Raising a lower bound with dressed operators: one C≡C bond of ethynol with its C1–C2 bond stretched to 1.75 Å

Ethynol (C₂H₂O, SMILES C#CO, with its heavy atoms numbered from the left), with its C1–C2 bond stretched from 1.20 to 1.75 Å. It lies in the xy plane. We keep 6 electrons in 6 atom-centred combinations of RHF/cc-pVDZ orbitals, and freeze the other 16. They are 1 = sp(C1→C2), 2 = sp(C2→C1), 3 = p(C1), 4 = p(C2), 5 = pz(C1), 6 = pz(C2).

Let a_p and b_p remove an up and a down electron from orbital p, and E_pq = a_p†a_q + b_p†b_q. Then H = Σ h_pq E_pq + ½ Σ (pq|rs) (E_pq E_rs − δ_qr E_ps) is defined by these rounded integrals, with h_pq = h_qp and (pq|rs) = (qp|rs) = (rs|pq). Any others are set to zero. That can drop small repulsion integrals, apart from their mean field, which we add to h. With that and the rounding, this H is only a model of the active space. Energies are in millihartree.
h11 = −2673, h22 = −2744, h33 = −2252, h44 = −2269, h55 = −2219, h66 = −2190, h12 = −272, h13 = 4, h14 = 3, h23 = 3, h34 = −43, h56 = −57
(11|11) = 776, (11|22) = 448, (11|33) = 576, (11|44) = 344, (11|55) = 560, (11|66) = 336, (22|22) = 756, (22|33) = 336, (22|44) = 588, (22|55) = 331, (22|66) = 584, (33|33) = 576, (33|44) = 280, (33|55) = 507, (33|66) = 268, (44|44) = 586, (44|55) = 271, (44|66) = 525, (55|55) = 552, (55|66) = 269, (66|66) = 585
(12|12) = 10, (13|13) = 64, (14|14) = 3, (15|15) = 61, (16|16) = 2, (23|23) = 2, (24|24) = 94, (25|25) = 2, (26|26) = 92, (34|34) = 5, (35|35) = 28, (46|46) = 28, (56|56) = 4
(11|12) = −18, (11|13) = −3, (11|24) = −2, (11|34) = −10, (11|56) = −2, (22|12) = −7, (22|13) = −2, (22|24) = −2, (22|34) = −9, (22|56) = −5, (33|12) = −18, (33|13) = −3, (33|24) = −2, (33|34) = −15, (33|56) = −5, (44|12) = −7, (44|34) = −12, (44|56) = −11, (55|12) = −17, (55|13) = −2, (55|34) = −13, (55|56) = −5, (66|12) = −9, (66|34) = −12, (66|56) = −14
(12|34) = 5, (12|56) = 4, (13|14) = 5, (13|24) = 18, (14|23) = 2, (14|24) = 5, (15|16) = 4, (15|25) = 2, (15|26) = 17, (16|25) = 2, (16|26) = 3, (23|24) = 2, (25|26) = 4, (34|56) = 3, (35|46) = 2

E₀ is the lowest energy of this finite-basis H for 6 electrons with total spin 0. ⟨H⟩ is linear in the moments γ_pq = ⟨E_pq⟩ and Γ(pq|rs) = ⟨E_pq E_rs⟩ − δ_qr γ_ps, the spin-free one- and two-electron reduced density matrices (RDMs). As H is real, we can take the state to be real, with γ_pq = γ_qp and Γ(pq|rs) = Γ(rs|pq) = Γ(qp|sr). Minimizing ⟨H⟩ over all values of the moments that meet a chosen set of necessary conditions is a semidefinite program, and gives a lower bound (the variational 2-RDM method, or bootstrap).

Our operators are the excitations E_pq, the triplet excitations M_pq = √6 b_p†a_q, the singlet pairs S_pq = b_q a_p + b_p a_q, the triplet pairs T_pq = √6 a_q a_p, the hole pairs S† and T†, and c_p = √2 a_p and c†. The square roots only clear fractions. Averaging a state over all directions of its spin leaves γ and Γ unchanged, so we always do so, for trial states too. Then γ and Γ determine the averages of our operators' products. Normal ordering gives
⟨E_pq†E_rs⟩ = δ_pr γ_qs + Γ(qp|rs)
⟨M_pq†M_rs⟩ = 3δ_pr γ_qs − Γ(qp|rs) − 2Γ(qs|rp)
⟨S_pq†S_rs⟩ = Γ(pr|qs) + Γ(ps|qr)
⟨T_pq†T_rs⟩ = Γ(pr|qs) − Γ(ps|qr)
⟨c_p†c_q⟩ = γ_pq

The N-representability conditions that we impose are:
- Sum rules, two for the number of electrons and one for the total spin: Σ γ_pp = 6, Σ_r Γ(pq|rr) = 5γ_pq and Σ_r Γ(pr|rq) = −γ_pq.
- Box bounds: 0 ≤ γ_pp ≤ 2, 0 ≤ Γ(pp|qq) ≤ 4, and any other γ is within ±1 and Γ within ±2.
- ⟨A†A⟩ ≥ 0 for each single operator A above.
- The square O†O has ⟨O†O⟩ ≥ 0 for every real combination O of the operators in a chosen basis, so that their moment matrix ⟨A†B⟩ is positive semidefinite. It has a block for each type of operator, and the constant 1 counts as type E. Complete blocks give the P (S, T), Q (S†, T†) and G (E, M) conditions.

This H is small enough to diagonalize, so we do that first. To make a trial state, we take the main kets of the exact lowest state, and optimize and round their amplitudes. This trial state, which we don't normalize, gives an upper bound. In its kets, pq creates the singlet pair a_p†b_q† + a_q†b_p†, and pp creates a_p†b_p†.
ψ = 20|22 34 56⟩ + 19|12 34 56⟩ + 19|22 34 55⟩ + 17|11 34 56⟩ + 16|12 34 55⟩ + 16|12 44 55⟩ + 15|22 33 56⟩ + 14|22 44 55⟩ + 13|12 33 56⟩ + 11|11 44 55⟩ + 11|11 44 56⟩ + 11|12 44 56⟩ + 9|12 33 66⟩ + 8|11 34 55⟩ + 8|11 34 66⟩ + 8|12 34 66⟩ + 8|22 33 55⟩ + 8|22 33 66⟩ + 6|11 33 56⟩ + 6|11 33 66⟩ + 6|22 44 56⟩ + 5|22 34 66⟩ + 4|11 44 66⟩ + 4|12 33 55⟩ + 4|14 25 36⟩ + 4|16 23 45⟩ + 3|11 35 46⟩ + 3|22 35 46⟩ + 2|12 44 66⟩ + 2|13 24 55⟩ + 2|15 26 33⟩
Its energy is U ≈ −9090.658, and its correlation energy, counted from the determinant of its most occupied natural orbitals, is 168. The orbitals hold 0.89, 1.11, 0.98, 1.02, 1.17 and 0.83 electrons. By the gap we mean U minus the lower bound, and by a gain or loss a rise or fall of the lower bound. We also solve with complete blocks beforehand, and use that bound and E₀ to judge our progress and decide when to stop.

We start with these operators in the basis:
Complete blocks: S†, T†
The bound is then −10051.

The solver's cost grows with the size of the moment matrix, so here we add dressed operators: fixed combinations of up to 7 terms, each of which takes only one row. To find candidates, we take the matrix that each block would have if it were complete, as 1 − θ times its value at the minimizer plus θ times its value in ψ. We search it for small submatrices with a negative eigenvalue, and round the lowest eigenvectors of the most promising. There are three ways to use each: imposing only its own square, adding it to the basis as one operator, so that it can mix with the others in its block, and adding each of its terms separately. Each way includes the one before. At each step we try each candidate as one operator, and keep the one that gains most. Afterwards we compare the three ways for the winner and a random sample of the others. Choices are made before rounding, and ties or very near ties are broken arbitrarily. Gains, losses and computed bounds follow from the rounded gaps, so a very small gain or loss shows as zero. Moments, matrix entries, weights and other diagnostics are each rounded from unrounded values, so they can disagree in the last digits, or show as zero when small. Numbers are computed in floating point unless they are called proved. Proved bounds are rounded outwards, and the windows between them come from the printed numbers, as do percentages. By the minimizer we mean the optimal moments, taken near their analytic centre if they aren't unique.

The dual solution is a certificate: it writes ⟨H⟩ as the bound plus nonnegative terms, such as weighted squares. A term's slack is its value in ψ, so the slacks add up to the gap and show where the bound, or ψ, falls short. In a tight certificate, an operator's square can therefore have a large weight only if the operator nearly annihilates ψ. A certificate's split into squares isn't unique, so squares that we quote in different places can come from different splits. If a square averages to −v at the minimizer, forcing it up to zero should raise the bound by about kv²/2, where k is its stiffness. A new operator often gains more than that, since it allows other squares too. One extra solve gives the stiffness of every square: 1/k = gᵀ(∇²Φ)⁻¹g, where g is the gradient of that average with respect to the independent moments, and Φ = −μ Σ log det is the interior-point solver's barrier, summed over the blocks and scalar inequalities, at the central path's point with μ = gap/200.

Step 1. The gap is 960. We try 21 candidates, and show 5.
Slack in each block or other part of the certificate, leaving out any that rounds to zero: box bounds 5, single operators 58, S† 333, T† 564.
Terms with most slack, taking at most one from each block: the square of T46† + 0.71 T35† + 0.1 T36† + 0.08 T45† + … with weight 66 has 179; the square of S11† + 0.87 S66† + 0.86 S22† + 0.65 S33† + … with weight 21 has 106.
The minimizer has γ13 = 0.84 (0.00 in ψ; coefficient 8 in ⟨H⟩, counting every term with this moment) and Γ(13|24) = −1.17 (0.00 in ψ; coefficient 36 in ⟨H⟩). For A = M41, B = M23 and C = M43,
⟨A†A⟩ = 3γ11 − 2Γ(11|44) − Γ(14|41) = 0.22
⟨A†B⟩ = −2Γ(13|24) − Γ(14|23) = 2.80, ⟨B†B⟩ = 3γ33 − 2Γ(22|33) − Γ(23|32) = 0.72
⟨A†C⟩ = 3γ13 − 2Γ(13|44) − Γ(14|43) = 2.59, ⟨B†C⟩ = −Γ(23|34) − 2Γ(24|33) = −1.34, ⟨C†C⟩ = 3γ33 − 2Γ(33|44) − Γ(34|43) = 0.11
So O = A − 0.8B − 0.8C has ⟨O†O⟩ = −10, against 2.3 in ψ.
θ | O | ⟨O†O⟩ | in ψ | k | kv²/2 | gain from its square | as one operator | as separate terms
0 | E11 − 0.9 E44 − 0.9 E66 + 0.8 E33 | −7.0 | 0.88 | 22 | 539 | 246 | 246 | 250
0 | E66 − 0.8 E11 − 0.6 E33 | −2.5 | 0.61 | 55 | 172 | 86 | 86 | 87
0 | M41 − 0.8 M23 − 0.8 M43 | −10 | 2.3 | 1.4 | 70 | 11 | 11 | 35
0.7 | M41 − M43 + 0.9 M21 − 0.9 M23 | −22 | 3.8 | 0.34 | 82 | 12 | 12 | 44
0 | S11 − S13 | −3.3 | 0.91 | 7.9 | 43 | 8 | 8 | 8
We keep E11 − 0.9 E44 − 0.9 E66 + 0.8 E33. To see why E66 and E33 go together, note that E66|12 34 56⟩ = E33|12 34 56⟩. So this ket of ψ is annihilated by E66 − E33. Its square averages to 0.40 in ψ, against 1.0 for E66 alone.

Step 2. The gap is 714. We try 21 candidates, and show 5.
Terms with most slack: the square of T35† + 0.07 T36† + 0.06 T45† − 0.04 T15† + … with weight 104 has 105; the square of S22† + 0.56 S66† + 0.43 S11† + 0.43 S33† + … with weight 24 has 90; the square of E11 − 0.9 E44 − 0.9 E66 + 0.8 E33 with weight 54 has 47.
The off-diagonal moments that lower the minimizer's energy most, relative to ψ, are Γ(15|26) = −1.33 (0.00 in ψ; coefficient 34 in ⟨H⟩), Γ(13|24) = −1.15 (0.00 in ψ; coefficient 36 in ⟨H⟩) and Γ(13|42) = −1.14 (−0.40 in ψ; coefficient 36 in ⟨H⟩).
The minimizer has Γ(13|24) = −1.15 (0.00 in ψ; coefficient 36 in ⟨H⟩) and Γ(12|33) = 0.17 (0.92 in ψ; coefficient −36 in ⟨H⟩). For A = M32, B = M14 and C = M31,
⟨A†A⟩ = 3γ22 − 2Γ(22|33) − Γ(23|32) = 0
⟨A†B⟩ = −2Γ(13|24) − Γ(14|23) = 2.89, ⟨B†B⟩ = 3γ44 − 2Γ(11|44) − Γ(14|41) = 2.38
⟨A†C⟩ = 3γ12 − 2Γ(12|33) − Γ(13|32) = 2.15, ⟨B†C⟩ = −3Γ(13|14) = −2.09, ⟨C†C⟩ = 3γ11 − 2Γ(11|33) − Γ(13|31) = 1.97
So O = A − 0.7B − 0.7C has ⟨O†O⟩ = −7.0, against 1.0 in ψ.
θ | O | ⟨O†O⟩ | in ψ | k | kv²/2 | gain from its square | as one operator | as separate terms
0 | E31 + 0.9 E13 + 0.8 E24 + 0.8 E42 − 0.7 E32 − 0.7 E33 − 0.7 E41 | −16 | 0.8 | 0.72 | 92 | 40 | 41 | 101
0.7 | E31 + 0.9 E13 + 0.8 E24 + 0.8 E42 − 0.7 E32 − 0.6 E41 | −12 | 0.1 | 2.0 | 144 | 65 | 70 | 99
0 | M32 − 0.8 M14 − 0.7 M23 − 0.7 M31 + 0.6 M13 + 0.6 M41 | −18 | 1.4 | 1.0 | 162 | 50 | 50 | 69
0 | M32 − 0.7 M14 − 0.7 M31 | −7.0 | 1.0 | 6.9 | 169 | 50 | 50 | 60
0 | S12 + S34 − 0.9 S33 − 0.8 S22 − 0.7 S11 − 0.6 S44 | −10 | 0.1 | 2.9 | 145 | 39 | 39 | 68
We keep E31 + 0.9 E13 + 0.8 E24 + 0.8 E42 − 0.7 E32 − 0.6 E41. The operator E41 − 0.9 E42 takes an electron from the antibonding combination of sp(C1→C2) and sp(C2→C1), φ1 − 0.9φ2 (where φ_p is orbital p), which holds only 0.06 electrons. So its square averages to only 0.068 in ψ, against 0.53 for E41 alone.

Step 3. The gap is 644. We try 20 candidates, and show 6.
The minimizer has Γ(23|56) = −1.04 (0.00 in ψ; coefficient 0 in ⟨H⟩) and Γ(11|55) = 0.00 (0.99 in ψ). For A = T15, B = T25 and C = T36,
⟨A†A⟩ = Γ(11|55) − Γ(15|51) = 0
⟨A†B⟩ = Γ(12|55) − Γ(15|52) = 1.86, ⟨B†B⟩ = Γ(22|55) − Γ(25|52) = 1.59
⟨A†C⟩ = Γ(13|56) − Γ(16|53) = 0.54, ⟨B†C⟩ = Γ(23|56) − Γ(26|53) = −1.27, ⟨C†C⟩ = Γ(33|66) − Γ(36|63) = 0.91
So O = A − 0.8B − 0.6C has ⟨O†O⟩ = −3.5, against 0.59 in ψ.
θ | O | ⟨O†O⟩ | in ψ | k | kv²/2 | gain from its square | as one operator | as separate terms
0 | E15 + E51 + E62 − 0.9 E64 + 0.8 E26 − 0.8 E61 | −12 | 0.7 | 0.76 | 55 | 24 | 24 | 55
0 | E22 − E33 − 0.8 E55 + 0.7 E66 | −5.6 | 0.82 | 15 | 235 | 100 | 180 | 338
0.7 | E62 + 0.8 E15 + 0.8 E26 + 0.8 E51 − 0.7 E61 − 0.7 E64 + 0.5 E63 | −11 | 0.2 | 0.88 | 53 | 20 | 20 | 55
0 | E22 − E33 | −1.8 | 0.58 | 58 | 94 | 37 | 62 | 87
0 | T15 − 0.8 T25 − 0.6 T36 | −3.5 | 0.59 | 3.3 | 20 | 13 | 13 | 22
0 | c2 − 0.9 c1 − 0.8 c4 + 0.6 c3 | −1.2 | 0.37 | 11 | 8 | 7 | 7 | 8
We keep E22 − E33 − 0.8 E55 + 0.7 E66. Note that E22|12 34 56⟩ = E55|12 34 56⟩. So this ket of ψ is annihilated by E22 − E55. Its square averages to 0.57 in ψ, against 1.6 for E22 alone.

Step 4. The gap is 464. We try 21 candidates, and show 5.
Slack by part: box bounds 13, single operators 93, E 87, S† 152, T† 119.
Terms with most slack: the square of E33 − 0.91 E66 + 0.62 E11 − 0.55 E44 + … with weight 89 has 86; the square of S11† + 0.79 S22† + 0.58 S66† + 0.47 S55† + … with weight 17 has 75; the square of T15† + 0.47 T35† − 0.31 T26† + 0.21 T25† + … with weight 44 has 44.
Off the diagonal, the energy is lowered most by Γ(26|26) = −0.62 (0.00 in ψ; coefficient 92 in ⟨H⟩), Γ(15|26) = −1.04 (0.00 in ψ; coefficient 34 in ⟨H⟩), Γ(26|62) = −0.89 (−0.53 in ψ; coefficient 92 in ⟨H⟩) and Γ(13|31) = −0.84 (−0.51 in ψ; coefficient 64 in ⟨H⟩).
The minimizer has γ24 = 0.69 (0.00 in ψ; coefficient 0 in ⟨H⟩), γ14 = −0.44 (0.00 in ψ; coefficient 6 in ⟨H⟩), γ11 = 0.89, γ12 = 0.95, γ13 = 0.17, γ22 = 0.94, γ23 = −0.28, γ33 = 1.39, γ34 = 0.62 and γ44 = 0.95. For O = c2 − 0.9 c1 − 0.9 c4 + 0.5 c3,
⟨O†O⟩ = γ22 + 0.81γ11 + 0.81γ44 + 0.25γ33 − 1.8γ12 − 1.8γ24 + γ23 + 1.62γ14 − 0.9γ13 − 0.9γ34 = 2.78 (diagonal) − 4.66 (cross terms) = −1.88, against 0.49 in ψ.
θ | O | ⟨O†O⟩ | in ψ | k | kv²/2 | gain from its square | as one operator | as separate terms
0 | E62 + 0.9 E26 − 0.9 E61 + 0.7 E15 | −6.9 | 0.10 | 6.5 | 155 | 65 | 65 | 70
0.7 | M61 − 0.8 M25 + 0.7 M26 + 0.7 M45 − 0.7 M62 − 0.5 M46 | −21 | 0.7 | 0.39 | 86 | 27 | 27 | 72
0 | S11 − 0.9 S12 − 0.6 S56 + 0.6 S66 | −5.4 | 0.26 | 14 | 204 | 43 | 43 | 55
0.7 | c1 − 0.9 c2 + 0.6 c4 − 0.5 c3 | −1.4 | 0.23 | 15 | 15 | 7 | 7 | 11
0 | c2 − 0.9 c1 − 0.9 c4 + 0.5 c3 | −1.9 | 0.49 | 8.2 | 15 | 7 | 7 | 11
We keep E62 + 0.9 E26 − 0.9 E61 + 0.7 E15. The operator E61 − 0.9 E62 takes an electron from the antibonding combination of sp(C1→C2) and sp(C2→C1), φ1 − 0.9φ2, which holds only 0.06 electrons. So its square averages to only 0.077 in ψ, against 0.61 for E61 alone.

Step 5. The gap is 399. We try 22 candidates, and show 6.
The minimizer has Γ(11|12) = 0.76 (0.40 in ψ; coefficient −36 in ⟨H⟩), Γ(11|11) = 0 (0.30 in ψ), Γ(11|22) = 0.16 and Γ(12|21) = 0.16. For O = S11 − 0.9 S12,
⟨O†O⟩ = 2Γ(11|11) + 0.81[Γ(11|22) + Γ(12|21)] − 3.6Γ(11|12) = 0.00 + 0.26 − 2.74 = −2.48, against 0.07 in ψ.
θ | O | ⟨O†O⟩ | in ψ | k | kv²/2 | gain from its square | as one operator | as separate terms
0 | E44 − 0.9 E55 − 0.6 E42 | −3.1 | 0.51 | 7.5 | 36 | 16 | 108 | 126
0.7 | E11 + 0.9 E55 − 0.8 E44 − 0.5 E12 − 0.5 E66 − 0.3 E56 | −6.2 | 0.19 | 8.9 | 171 | 86 | 167 | 237
0 | M52 − 0.9 M54 − 0.9 M62 − 0.8 M51 + 0.7 M61 + 0.7 M64 + 0.6 M36 | −25 | 4.3 | 0.071 | 22 | 9 | 9 | 49
0 | M54 − 0.9 M52 − 0.5 M36 | −6.2 | 2.2 | 0.88 | 17 | 7 | 7 | 11
0.7 | M62 − 0.8 M61 + 0.5 M51 − 0.3 M64 | −5.8 | 0.34 | 2.3 | 39 | 23 | 23 | 33
0 | S11 − 0.9 S12 | −2.5 | 0.07 | 24 | 75 | 44 | 44 | 46
We keep E11 + 0.9 E55 − 0.8 E44 − 0.5 E12 − 0.5 E66 − 0.3 E56. The operator E12 − 1.1 E11 takes an electron from the antibonding combination of sp(C2→C1) and sp(C1→C2), φ2 − 1.1φ1, which holds only 0.06 electrons. So its square averages to only 0.15 in ψ, against 1.7 for E12 alone.

Step 6. The gap is 231.9. We try 22 candidates, and show 5.
Terms with most slack: the square of E66 − 0.96 E33 − 0.92 E55 − 0.77 E11 + … with weight 66 has 72; the square of S22† + 0.76 S33† + 0.72 S11† + 0.71 S44† + … with weight 12 has 30.
Off the diagonal, the energy is lowered most by γ12 = 0.98 (0.94 in ψ; coefficient −544 in ⟨H⟩), Γ(26|26) = −0.18 (0.00 in ψ; coefficient 92 in ⟨H⟩), Γ(15|51) = −0.80 (−0.59 in ψ; coefficient 61 in ⟨H⟩) and Γ(13|24) = −0.34 (0.00 in ψ; coefficient 36 in ⟨H⟩).
The minimizer has Γ(11|12) = 0.66 (0.40 in ψ; coefficient −36 in ⟨H⟩), Γ(11|11) = 0 (0.30 in ψ), Γ(12|21) = 0.37 (0.55 in ψ; coefficient 10 in ⟨H⟩), γ11 = 0.88, γ12 = 0.98 and γ22 = 1.00. For O = E11 − 0.9 E12,
⟨O†O⟩ = [γ11 + Γ(11|11)] + 0.81[γ22 + Γ(12|21)] − 1.8[γ12 + Γ(11|12)] = 0.88 + 1.11 − 2.95 = −0.96, against 0.12 in ψ.
θ | O | ⟨O†O⟩ | in ψ | k | kv²/2 | gain from its square | as one operator | as separate terms
0 | E11 − 0.9 E12 | −1.0 | 0.12 | 66 | 33 | 20.6 | 27.9 | 38.9
0.7 | M61 − 0.9 M62 − 0.7 M35 − 0.7 M51 + 0.6 M36 + 0.6 M52 − 0.5 M46 | −17 | 0.5 | 0.076 | 11 | 6.5 | 6.5 | 20.4
0.7 | M61 − 0.8 M62 + 0.4 M36 | −4.4 | 0.28 | 1.6 | 15 | 9.8 | 9.8 | 17.7
0 | S11 − 0.8 S12 | −1.6 | 0.03 | 27 | 35 | 24.7 | 24.7 | 25.4
0.7 | c1 − 0.9 c2 − 0.5 c3 + 0.5 c4 | −0.84 | 0.20 | 14 | 4.9 | 5.0 | 5.0 | 7.4
We keep E11 − 0.9 E12. The operator E11 − 0.9 E12 takes an electron from the antibonding combination of sp(C1→C2) and sp(C2→C1), φ1 − 0.9φ2, which holds only 0.06 electrons. So its square averages to only 0.12 in ψ, against 1.2 for E11 alone.

Step 7. The gap is 204.0. We try 19 candidates, and show 5.
The minimizer has Γ(15|64) = 0.80 (0.00 in ψ; coefficient 0 in ⟨H⟩) and Γ(25|64) = −0.66 (0.00 in ψ; coefficient 0 in ⟨H⟩). For A = T16, B = T45, C = T35 and D = T26,
⟨A†A⟩ = Γ(11|66) − Γ(16|61) = 0.34
⟨A†B⟩ = Γ(14|65) − Γ(15|64) = −1.01, ⟨B†B⟩ = Γ(44|55) − Γ(45|54) = 1.71
⟨A†C⟩ = Γ(13|65) − Γ(15|63) = 0.48, ⟨B†C⟩ = Γ(34|55) − Γ(35|54) = 2.01, ⟨C†C⟩ = Γ(33|55) − Γ(35|53) = 1.43
⟨A†D⟩ = Γ(12|66) − Γ(16|62) = 1.21, ⟨B†D⟩ = Γ(24|65) − Γ(25|64) = 0.94, ⟨C†D⟩ = Γ(23|65) − Γ(25|63) = −0.45, ⟨D†D⟩ = Γ(22|66) − Γ(26|62) = 1.42
So O = A + 0.9B − 0.8C − 0.7D has ⟨O†O⟩ = −5.5, against 0.61 in ψ.
θ | O | ⟨O†O⟩ | in ψ | k | kv²/2 | gain from its square | as one operator | as separate terms
0.7 | M64 − 0.9 M46 − 0.8 M63 − 0.6 M35 + 0.6 M36 + 0.6 M45 + 0.5 M53 | −17 | 1.2 | 0.29 | 42 | 12.6 | 12.6 | 13.1
0 | S66 − 0.9 S34 + 0.7 S44 − 0.7 S56 + 0.6 S33 | −7.2 | 0.20 | 2.3 | 60 | 13.2 | 13.2 | 14.0
0.7 | S66 + 0.9 S44 − 0.7 S34 − 0.5 S56 | −4.9 | 0.16 | 4.0 | 48 | 12.5 | 12.5 | 13.3
0 | T16 + 0.9 T45 − 0.8 T35 − 0.7 T26 | −5.5 | 0.61 | 0.39 | 5.9 | 4.1 | 4.1 | 5.2
0.7 | T16 + 0.9 T45 − 0.8 T26 − 0.7 T35 − 0.4 T46 | −5.7 | 0.30 | 0.39 | 6.3 | 4.3 | 4.3 | 5.6
We keep S66 − 0.9 S34 + 0.7 S44 − 0.7 S56 + 0.6 S33. Note that S66|12 34 66⟩ = S56|12 34 56⟩. These kets have amplitudes 8 and 19 in ψ, so they cancel in S66 − 0.42 S56. Its square averages to 0.034 in ψ, against 0.25 for S66 alone.

Step 8. The gap is 190.8. We try 21 candidates, and show 5.
Slack by part: single operators 3, E 78, S† 78, T† 32.
The minimizer has Γ(24|66) = 0.32 (0.00 in ψ; coefficient 0 in ⟨H⟩) and Γ(36|64) = −0.05 (−0.34 in ψ; coefficient 0 in ⟨H⟩). For A = S46, B = S26 and C = S36,
⟨A†A⟩ = Γ(44|66) + Γ(46|64) = 0.07
⟨A†B⟩ = Γ(24|66) + Γ(26|64) = 0.55, ⟨B†B⟩ = Γ(22|66) + Γ(26|62) = 0.46
⟨A†C⟩ = Γ(34|66) + Γ(36|64) = 0.38, ⟨B†C⟩ = Γ(23|66) + Γ(26|63) = −0.56, ⟨C†C⟩ = Γ(33|66) + Γ(36|63) = 0.44
So O = A − 0.9B − 0.8C has ⟨O†O⟩ = −1.7, against 0.38 in ψ.
θ | O | ⟨O†O⟩ | in ψ | k | kv²/2 | gain from its square | as one operator | as separate terms
0 | E44 + 0.9 E22 − 0.6 E33 − 0.6 E55 − 0.5 E43 | −1.9 | 0.46 | 10 | 18 | 11.0 | 19.8 | 50.2
0 | S46 − 0.9 S26 − 0.8 S36 | −1.7 | 0.38 | 2.8 | 4.0 | 2.3 | 2.3 | 2.6
0.7 | S12 + 0.9 S56 − 0.7 S11 − 0.7 S55 − 0.7 S66 − 0.6 S22 | −4.6 | 0.04 | 0.47 | 5.0 | 2.2 | 3.9 | 16.2
0 | c1 + c4 − 0.9 c2 − 0.9 c3 | −1.9 | 0.46 | 4.1 | 7.4 | 5.6 | 5.6 | 5.8
0.7 | c1 − 0.9 c2 − 0.7 c3 + 0.7 c4 | −1.4 | 0.29 | 7.8 | 7.6 | 5.7 | 5.7 | 5.8
We keep E44 + 0.9 E22 − 0.6 E33 − 0.6 E55 − 0.5 E43. Note that E44|12 44 56⟩ = E43|12 34 56⟩. These kets have amplitudes 11 and 19 in ψ, so they cancel in E44 − 0.58 E43. Its square averages to 0.44 in ψ, against 1.3 for E44 alone.

Step 9. The gap is 171.0. We try 21 candidates, and show 5.
Off the diagonal, the energy is lowered most by Γ(26|26) = −0.18 (0.00 in ψ; coefficient 92 in ⟨H⟩), Γ(24|24) = −0.17 (0.00 in ψ; coefficient 94 in ⟨H⟩), Γ(15|51) = −0.85 (−0.59 in ψ; coefficient 61 in ⟨H⟩) and Γ(15|15) = −0.25 (0.00 in ψ; coefficient 61 in ⟨H⟩).
The minimizer has Γ(15|52) = −0.27 (−0.56 in ψ; coefficient 4 in ⟨H⟩) and Γ(13|55) = 0.36 (0.00 in ψ; coefficient −4 in ⟨H⟩). For A = S15, B = S25 and C = S35,
⟨A†A⟩ = Γ(11|55) + Γ(15|51) = 0.19
⟨A†B⟩ = Γ(12|55) + Γ(15|52) = 0.76, ⟨B†B⟩ = Γ(22|55) + Γ(25|52) = 0.52
⟨A†C⟩ = Γ(13|55) + Γ(15|53) = 0.39, ⟨B†C⟩ = Γ(23|55) + Γ(25|53) = −0.37, ⟨C†C⟩ = Γ(33|55) + Γ(35|53) = 0.49
So O = A − 0.8B − 0.6C has ⟨O†O⟩ = −1.3, against 0.19 in ψ.
θ | O | ⟨O†O⟩ | in ψ | k | kv²/2 | gain from its square | as one operator | as separate terms
0 | E51 − 0.8 E52 | −0.87 | 0.042 | 27 | 10 | 6.7 | 9.0 | 9.2
0.7 | S46 − 0.8 S26 + 0.7 S16 − 0.7 S36 | −2.8 | 0.10 | 1.4 | 5.5 | 4.9 | 4.9 | 5.2
0 | S15 − 0.8 S25 − 0.6 S35 | −1.3 | 0.19 | 11 | 9.3 | 9.3 | 9.3 | 11.0
0 | T16 − 0.8 T26 + 0.8 T45 − 0.7 T35 | −4.8 | 0.49 | 0.57 | 6.6 | 5.5 | 5.5 | 9.7
0.7 | T16 − 0.8 T26 + 0.7 T45 − 0.5 T35 − 0.3 T46 | −4.2 | 0.21 | 0.87 | 7.7 | 6.3 | 6.3 | 10.4
We keep S15 − 0.8 S25 − 0.6 S35. The operator S25 − 1.1 S15 takes an electron from the antibonding combination of sp(C2→C1) and sp(C1→C2), φ2 − 1.1φ1, which holds only 0.06 electrons. So its square averages to only 0.10 in ψ, against 0.79 for S25 alone.

Step 10. The gap is 161.7. We try 18 candidates, and show 5.
The minimizer has Γ(33|66) = 1.26 (0.90 in ψ) and Γ(34|66) = 0.42 (0.67 in ψ; coefficient −24 in ⟨H⟩). For A = E33, B = E66 and C = E34,
⟨A†A⟩ = γ33 + Γ(33|33) = 1.31
⟨A†B⟩ = Γ(33|66) = 1.26, ⟨B†B⟩ = γ66 + Γ(66|66) = 0.81
⟨A†C⟩ = γ34 + Γ(33|34) = 1.41, ⟨B†C⟩ = Γ(34|66) = 0.42, ⟨C†C⟩ = γ44 + Γ(34|43) = 1.67
So O = A − 0.8B − 0.5C has ⟨O†O⟩ = −0.84, against 0.17 in ψ.
θ | O | ⟨O†O⟩ | in ψ | k | kv²/2 | gain from its square | as one operator | as separate terms
0.7 | E51 − 0.8 E52 + 0.5 E15 + 0.5 E26 − 0.5 E36 + 0.4 E35 | −2.3 | 0.11 | 1.2 | 3.2 | 0.2 | 0.7 | 9.3
0 | E33 − 0.8 E66 − 0.5 E34 | −0.84 | 0.17 | 17 | 6.0 | 2.4 | 29.4 | 34.6
0 | M61 + 0.8 M35 − 0.8 M36 − 0.8 M62 + 0.7 M46 − 0.6 M45 | −8.1 | 1.0 | 0.023 | 0.8 | 0.0 | 0.0 | 1.3
0.7 | M62 − 0.9 M35 − 0.9 M61 + 0.7 M36 − 0.6 M46 + 0.5 M51 | −7.7 | 0.58 | 0.025 | 0.7 | 0.0 | 0.0 | 1.3
0 | S56 + 0.9 S12 − 0.9 S66 − 0.7 S11 − 0.7 S55 − 0.6 S22 | −5.5 | 0.07 | 0.41 | 6.2 | 4.4 | 6.3 | 19.1
We keep E33 − 0.8 E66 − 0.5 E34. Note that E33|12 33 56⟩ = E34|12 34 56⟩. These kets have amplitudes 13 and 19 in ψ, so they cancel in E33 − 0.68 E34. Its square averages to 0.39 in ψ, against 1.2 for E33 alone.

Step 11. The gap is 132.3. We try 18 candidates, and show 5.
Slack by part: single operators 1, E 43, S 2, S† 61, T† 25.
Terms with most slack: the square of E33 + 0.79 E55 − 0.74 E22 − 0.73 E66 + … with weight 91 has 37; the square of S22† + 0.82 S11† + 0.73 S12† + 0.73 S55† + … with weight 24 has 18.
The minimizer has Γ(15|15) = −0.23 (0.00 in ψ; coefficient 61 in ⟨H⟩) and Γ(15|25) = 0.30 (0.00 in ψ; coefficient 4 in ⟨H⟩). For A = S11, B = S55, C = S12 and D = S56,
⟨A†A⟩ = 2Γ(11|11) = 0.08
⟨A†B⟩ = 2Γ(15|15) = −0.46, ⟨B†B⟩ = 2Γ(55|55) = 0.49
⟨A†C⟩ = 2Γ(11|12) = 0.66, ⟨B†C⟩ = 2Γ(15|25) = 0.61, ⟨C†C⟩ = Γ(11|22) + Γ(12|21) = 1.37
⟨A†D⟩ = 2Γ(15|16) = 0.39, ⟨B†D⟩ = 2Γ(55|56) = 1.02, ⟨C†D⟩ = Γ(15|26) + Γ(16|25) = −0.55, ⟨D†D⟩ = Γ(55|66) + Γ(56|65) = 1.31
So O = A + B − 0.7C − 0.7D has ⟨O†O⟩ = −3.3, against 0.16 in ψ.
θ | O | ⟨O†O⟩ | in ψ | k | kv²/2 | gain from its square | as one operator | as separate terms
0 | E51 − 0.8 E52 − 0.6 E36 + 0.5 E15 + 0.4 E26 + 0.4 E46 | −3.1 | 0.49 | 0.44 | 2.1 | 0.1 | 1.3 | 13.4
0 | E51 − 0.8 E36 − 0.8 E52 | −2.0 | 0.39 | 0.62 | 1.2 | 0.0 | 0.8 | 8.2
0.7 | E51 − 0.8 E52 − 0.4 E36 | −1.4 | 0.13 | 2.3 | 2.3 | 0.1 | 2.2 | 8.2
0 | S55 − S56 − 0.9 S12 + 0.8 S11 + 0.6 S22 + 0.5 S66 | −5.6 | 0.15 | 0.38 | 6.0 | 7.1 | 10.8 | 24.0
0 | S11 + S55 − 0.7 S12 − 0.7 S56 | −3.3 | 0.16 | 1.0 | 5.4 | 5.7 | 8.2 | 11.3
We keep S55 − S56 − 0.9 S12 + 0.8 S11 + 0.6 S22 + 0.5 S66.

Step 12. The gap is 121.5. We try 20 candidates, and show 6.
Off the diagonal, the energy is lowered most by γ56 = 0.94 (0.79 in ψ; coefficient −114 in ⟨H⟩), Γ(24|42) = −0.77 (−0.64 in ψ; coefficient 94 in ⟨H⟩) and Γ(26|26) = −0.13 (0.00 in ψ; coefficient 92 in ⟨H⟩).
θ | O | ⟨O†O⟩ | in ψ | k | kv²/2 | gain from its square | as one operator | as separate terms
0 | E66 − 0.8 E55 + 0.8 E56 − 0.4 E12 − 0.4 E65 | −0.73 | 0.20 | 33 | 8.8 | 4.6 | 17.6 | 37.3
0 | M56 + 0.7 M65 | −1.0 | 0.37 | 7.1 | 3.6 | 3.2 | 3.2 | 3.7
0 | T24 − 0.9 T23 + 0.8 T13 − 0.8 T14 + 0.8 T56 | −2.0 | 0.12 | 0.16 | 0.3 | 0.0 | 0.0 | 2.4
0 | T16 − 0.7 T25 + 0.2 T45 | −0.44 | 0.25 | 24 | 2.3 | 1.3 | 1.3 | 1.8
0 | T16 − 0.7 T25 | −0.38 | 0.18 | 37 | 2.7 | 1.6 | 1.6 | 1.7
0 | c6 − 0.9 c5 | −0.034 | 0.35 | 110 | 0.1 | 0.0 | 0.0 | 0.0
We keep E66 − 0.8 E55 + 0.8 E56 − 0.4 E12 − 0.4 E65.

Step 13. The gap is 103.9. We try 20 candidates, and show 6.
θ | O | ⟨O†O⟩ | in ψ | k | kv²/2 | gain from its square | as one operator | as separate terms
0.7 | E35 + 0.9 E51 + 0.7 E46 − 0.6 E36 + 0.6 E62 − 0.5 E52 − 0.4 E61 | −4.1 | 0.11 | 0.14 | 1.2 | 0.2 | 0.5 | 3.5
0 | E31 + 0.8 E41 − 0.7 E32 − 0.7 E42 + 0.5 E13 | −1.2 | 0.14 | 10 | 7.2 | 6.2 | 8.9 | 10.2
0.7 | M51 − 0.9 M35 − 0.8 M52 − 0.8 M61 + 0.8 M62 + 0.7 M36 − 0.6 M46 | −15 | 0.7 | 0.0093 | 1.0 | 0.2 | 0.2 | 1.7
0.7 | S56 − 0.9 S13 − 0.8 S66 + 0.7 S14 + 0.7 S23 − 0.7 S24 − 0.7 S55 | −7.6 | 0.09 | 0.025 | 0.7 | 0.1 | 0.2 | 14.0
0.7 | S66 + 0.9 S13 − 0.7 S23 − 0.6 S56 | −2.8 | 0.12 | 0.18 | 0.7 | 0.2 | 0.2 | 5.0
0 | T34 − 0.6 T13 + 0.6 T23 | −0.68 | 0.10 | 2.1 | 0.5 | 0.3 | 0.3 | 0.4
We keep E31 + 0.8 E41 − 0.7 E32 − 0.7 E42 + 0.5 E13.

Step 14. The gap is 95.0. We try 16 candidates, and show 5.
Slack by part: single operators 4, E 33, S 1, S† 43, T† 14.
Terms with most slack: the square of E33 − 0.81 E66 − 0.77 E22 + 0.73 E55 + … with weight 90 has 24; the square of S22† + 0.54 S44† + 0.37 S12† + 0.35 S66† + … with weight 43 has 12; the square of T15† + 0.61 T16† + 0.54 T25† + 0.15 T26† + … with weight 22 has 6.
θ | O | ⟨O†O⟩ | in ψ | k | kv²/2 | gain from its square | as one operator | as separate terms
0 | E11 − 0.9 E44 − 0.8 E66 + 0.6 E56 + 0.6 E65 − 0.5 E12 + 0.4 E43 | −2.2 | 0.56 | 2.7 | 6.5 | 5.3 | 10.0 | 19.1
0.7 | E62 + 0.6 E51 − 0.6 E53 − 0.6 E61 − 0.6 E64 + 0.5 E46 + 0.4 E35 | −1.3 | 0.02 | 0.74 | 0.6 | 0.3 | 0.5 | 2.1
0 | M43 + 0.8 M65 − 0.5 M44 + 0.4 M21 | −1.9 | 0.77 | 3.9 | 7.0 | 4.3 | 4.3 | 5.1
0 | S66 − 0.7 S12 + 0.7 S22 + 0.6 S33 − 0.5 S56 + 0.4 S55 | −1.5 | 0.28 | 3.3 | 3.7 | 2.4 | 3.4 | 10.5
0 | T46 − 0.6 T36 − 0.6 T45 + 0.4 T15 − 0.4 T25 | −1.7 | 0.63 | 1.1 | 1.6 | 1.0 | 1.0 | 2.4
We keep E11 − 0.9 E44 − 0.8 E66 + 0.6 E56 + 0.6 E65 − 0.5 E12 + 0.4 E43.

With 14 dressed operators, the bound is −9175.7 and the gap is 85.0. We stop here to keep the program small. The operators' squares alone would leave a gap of 295.5, and their separate terms (33 operators) would leave 62.3.
For comparison, a greedy search with up to 14 plain operators picks these, with the gap after each: E11, E33, E44 and E66 → 710; E55 → 533; the constant → 345; E12 → 298.9; E65 → 271.8; E56 → 240.4; E21 → 224.1; E34 → 210.2; E43 → 195.8; M11 and M22 → 170.2.

Completing every block, which gives all of P, Q and G, would leave a gap of 19.28. Adding the T1 and T2 conditions as well, ⟨O†O + OO†⟩ ≥ 0 for every cubic O, would leave 9.31.

The sum-of-squares certificate for the conditions that we chose, rounded to rational numbers and verified in exact arithmetic, proves E₀ ≥ −9175.7. These are some of its main squares:
weight | operator | slack
93 | S15† + 0.61 S25† + 0.12 S16† + 0.06 S26† + … | 2
77 | S13† + 0.78 S23† + … | 3
72 | S11† + 0.83 S12† + 0.19 S55† + 0.12 S33† + … | 5
66 | S22† + 0.5 S12† + 0.29 S44† + 0.27 S66† + … | 9
39 | T23† + 0.59 T13† + 0.26 T24† − 0.11 T14† + … | 2
32 | T25† + 0.8 T15† − 0.13 T16† + … | 3

With the trial state, we have proved −9175.7 ≤ E₀ ≤ −9090.6, a window of 85.1, or 51% of ψ's correlation energy. Our earlier diagonalization gave E₀ ≈ −9097.4, so the lower bound is off by 78.3 and the upper by 6.8.